The first electron miniband of an InAs/InP superlattice with three layers in 6.7 nm

At zero in-plane momentum, an electron's envelope u(z) has H = −(d/dz) p (d/dz) + V, with p = (38.1/m) meV nm² for a relative mass m. These model layers repeat without end:

layer | material | d (nm) | V (meV) | m
1 | InP | 1.2 | 600 | 0.08
2 | InAs | 3.5 | 0 | 0.023
3 | InAs0.5P0.5 | 2 | 300 | 0.05

Enclose miniband 1 for all Bloch vectors, in meV.

All bounds are rounded outwards (lower ones down, upper ones up). Widths, gaps and percentages come from the printed bounds.

A free (Neumann) cut lets u jump, so it can only lower the levels. A hard (Dirichlet) one forces u = 0, and can only raise them. Neither leaves any dependence on the Bloch vector. Cutting all three interfaces leaves boxes with levels V + p(jπ/d)², from j = 0 if free and j = 1 if hard. Here p ≈ 476.25, 1656.5, 762.00 and pπ²/d² ≈ 3264.2, 1334.6, 1880.2. Rounded outwards, the free levels start 0, 300 and the hard ones 1335, 2181.

Each level is certified by a count. A layer's solution with end values u and w gives ⟨H − E⟩ = a(u² + w²) − 2buw, where q = √(|E − V|/p), a = pq cot qd and b = pq/sin qd (hyperbolic if E < V). Adding these forms gives an exact Schur complement, a cyclic matrix in which neighbouring interfaces couple by −b (the last by +b if u is antiperiodic). So the levels below E number Σ ⌊qd/π⌋, over layers with E > V, plus that matrix's negative pivots (Wittrick–Williams).

By Floquet theory the bottom of miniband 1 is the first periodic level. At E = 156.9, with p and q unrounded in the later columns:

layer | E − V | q | qd | a | b
1 | −443.1 | 0.9646 | 1.157 | 560.066 | 320.386
2 | 156.9 | 0.3078 | 1.077 | 274.312 | 578.926
3 | −143.1 | 0.4334 | 0.867 | 471.940 | 337.173

From the interface before layer 1, the diagonal is 1032.006, 834.378, 746.252 and the corner entry −337.173. These rounded entries have pivots 1032, 735, 0.22, of the same signs as the exact ones, so the count is 0 + 0 = 0 and the bottom is above 156.9.

The top of miniband 1 is the first antiperiodic level. At E = 231.8:

layer | E − V | q | qd | a | b
1 | −368.2 | 0.8793 | 1.055 | 534.27 | 331.79
2 | 231.8 | 0.3741 | 1.309 | 165.86 | 641.48
3 | −68.2 | 0.2992 | 0.598 | 425.42 | 359.18

From the interface before layer 1, the diagonal is 959.69, 700.13, 591.28 and the corner entry 359.18. These rounded entries have pivots 960, 585, −0.26, of the same signs as the exact ones, so the count is 0 + 1 = 1 and the top is below 231.8.

Bisecting on the same count gives the levels for each choice of cut:

cut at | bottom ≥ | top ≤ | excess over the last row's width | time
every interface | 0 | 1335 | 1684% | –
middle of layer 1 only | 146 | 254 | 44% | 50 ms on average
middle of layer 2 only | 153 | 614 | 516% | –
middle of layer 3 only | 140 | 274 | 79% | –
no cut | 156.93 | 231.76 | – | 36 ms

The free cut in layer 1 loses about 11 at the bottom. Adding γu² just after it and subtracting γu² just before it changes nothing in the uncut crystal, but makes the bound 154.19 at γ = 90, 156.93 at γ = 180 and 134.34 at γ = 360 meV nm. These γ are chosen from the uncut crystal's edge state, as about half, once and twice its p(du/dz)/u ≈ 179 there.

With no cut, the bottom is also at most 156.94 and the top at least 231.75, so the width lies in [74.81, 74.83]. Miniband 2 starts in [632.90, 632.91], so the gap above lies in [401.14, 401.16].